When does a star of 5 + 30 + 5 relativistic bosons with masses 1, 4 and 10 collapse?

In the 3D continuum, H = Σ √(pᵢ² + mᵢ²) − GΣ mᵢmⱼ/rᵢⱼ, with ħ = c = 1. The bosons are 5 of mass 1 (A), 30 of mass 4 (B) and 5 of mass 10 (C). Bound G*, the coupling beyond which H has no lower bound.

Final and intermediate bounds are rounded outwards (lower ones down, upper ones up), with each t rounded up. Gaps come from the printed bounds.

1. Sharing out the pairs. By Kato's inequality, √(p² + m²) ≥ |p| ≥ 2/(πr) about any point. Split each pair's attraction between its two ends, and call a particle's total its load. Then H ≥ 0 if G times every load is at most 2/π. In units of G, the strengths total 10 for AA, 6960 for BB, 1000 for CC, 600 for AB, 250 for AC and 6000 for BC.
Split evenly, each A carries (10 + 0.5·600 + 0.5·250)/5 = 87, B carries (6960 + 0.5·600 + 0.5·6000)/30 = 342 and C carries (1000 + 0.5·250 + 0.5·6000)/5 = 825. So G* ≥ 2/(π·825) ≥ 0.000771.
If A takes all of AB, A takes all of AC and B takes 0.83 of BC, each A carries (10 + 600 + 250)/5 = 172, B carries (6960 + 0.83·6000)/30 = 398 and C carries (1000 + 0.17·6000)/5 = 404. So G* ≥ 2/(π·404) ≥ 0.001575.

2. A collapsing state. √(p² + m²) ≤ |p| + m, and e^(−ar) has ⟨|p|⟩ = 8a/(3π). Clouds from e^(−ar) and e^(−br) have ⟨1/r₁₂⟩ = ab(a² + 3ab + b²)/(a + b)³, which is 5a/8 at a = b. Put A in a state so wide that only its rest mass counts, B in e^(−λr) and C in e^(−2λr). The kinetic energy is at most the rest mass plus 320λ/(3π). The attraction is Gλ times 6960·5·1/8 + 1000·5·2/8 + 6000·2·(1² + 3·2 + 2²)/3³ ≥ 10488. If that wins, ⟨H⟩ → −∞ as λ grows, so G* ≤ 320/(3π·10488) ≤ 0.003238.

Result: 0.001575 ≤ G* ≤ 0.003238. Relative to the upper bound, 0.003238, the gaps are 76.2% (even split) and 51.4% (tuned split).

Below collapse, use √(p² + m²) ≥ t|p| + m√(1 − t²) with t ≥ πG·load/2, so that t|p| cancels each load. From above, ⟨√(p² + m²)⟩ ≤ √(⟨p²⟩ + m²). At G = 0.001, t = 0.271, 0.626, 0.635 puts the lowest energy above 5·√(1 − 0.271²) + 120·√(1 − 0.626²) + 50·√(1 − 0.635²) ≥ 137.01. Step 2's state at λ = 1.1 puts it below 5 + 30·√(1.1² + 4²) + 5·√(2.2² + 10²) − 0.001·1.1·10488 ≤ 169.12, against the rest mass 175.

Second case. The bosons are 5 of mass 1 (A), 30 of mass 6 (B) and 5 of mass 10 (C).

1. Sharing out the pairs. In units of G, the strengths total 10 for AA, 15660 for BB, 1000 for CC, 900 for AB, 250 for AC and 9000 for BC.
Split evenly, each A carries (10 + 0.5·900 + 0.5·250)/5 = 117, B carries (15660 + 0.5·900 + 0.5·9000)/30 = 687 and C carries (1000 + 0.5·250 + 0.5·9000)/5 = 1125. So G* ≥ 2/(π·1125) ≥ 0.000565.
If A takes all of AB, A takes all of AC and B takes 0.7 of BC, each A carries (10 + 900 + 250)/5 = 232, B carries (15660 + 0.7·9000)/30 = 732 and C carries (1000 + 0.3·9000)/5 = 740. So G* ≥ 2/(π·740) ≥ 0.000860.

2. A collapsing state. Put A in a state so wide that only its rest mass counts, B in e^(−2λr) and C in e^(−3λr). The kinetic energy is at most the rest mass plus 600λ/(3π). The attraction is Gλ times 15660·5·2/8 + 1000·5·3/8 + 9000·2·3·(2² + 3·2·3 + 3²)/5³ = 34842. If that wins, ⟨H⟩ → −∞ as λ grows, so G* ≤ 600/(3π·34842) ≤ 0.001828.

Result: 0.000860 ≤ G* ≤ 0.001828. Relative to the upper bound, 0.001828, the gaps are 69.1% (even split) and 53.0% (tuned split).

At G = 0.0006, t = 0.219, 0.690, 0.698 puts the lowest energy above 5·√(1 − 0.219²) + 180·√(1 − 0.690²) + 50·√(1 − 0.698²) ≥ 170.96. Step 2's state at λ = 0.89 puts it below 5 + 30·√(1.78² + 6²) + 5·√(2.67² + 10²) − 0.0006·0.89·34842 ≤ 225.90, against the rest mass 235.

Third case. The bosons are 5 of mass 3 (A), 30 of mass 4 (B) and 5 of mass 10 (C).

1. Sharing out the pairs. In units of G, the strengths total 90 for AA, 6960 for BB, 1000 for CC, 1800 for AB, 750 for AC and 6000 for BC.
Split evenly, each A carries (90 + 0.5·1800 + 0.5·750)/5 = 273, B carries (6960 + 0.5·1800 + 0.5·6000)/30 = 362 and C carries (1000 + 0.5·750 + 0.5·6000)/5 = 875. So G* ≥ 2/(π·875) ≥ 0.000727.
If A takes 0.69 of AB, A takes all of AC and B takes 0.82 of BC, each A carries (90 + 0.69·1800 + 750)/5 = 416.4, B carries (6960 + 0.31·1800 + 0.82·6000)/30 = 414.6 and C carries (1000 + 0.18·6000)/5 = 416. So G* ≥ 2/(π·416.4) ≥ 0.001528.

2. A collapsing state. Put A in e^(−2λr), B in e^(−3λr) and C in e^(−6λr). The kinetic energy is at most the rest mass plus 1040λ/(3π). The attraction is Gλ times 90·5·2/8 + 6960·5·3/8 + 1000·5·6/8 + 1800·2·3·(2² + 3·2·3 + 3²)/5³ + 750·2·6·(2² + 3·2·6 + 6²)/8³ + 6000·3·6·(3² + 3·3·6 + 6²)/9³ ≥ 35593. If that wins, ⟨H⟩ → −∞ as λ grows, so G* ≤ 1040/(3π·35593) ≤ 0.003101.

Result: 0.001528 ≤ G* ≤ 0.003101. Relative to the upper bound, 0.003101, the gaps are 76.6% (even split) and 50.7% (tuned split).

At G = 0.001, t = 0.655, 0.652, 0.654 puts the lowest energy above 15·√(1 − 0.655²) + 120·√(1 − 0.652²) + 50·√(1 − 0.654²) ≥ 140.14. Step 2's state at λ = 0.4 puts it below 5·√(0.8² + 3²) + 30·√(1.2² + 4²) + 5·√(2.4² + 10²) − 0.001·0.4·35593 ≤ 178.00, against the rest mass 185.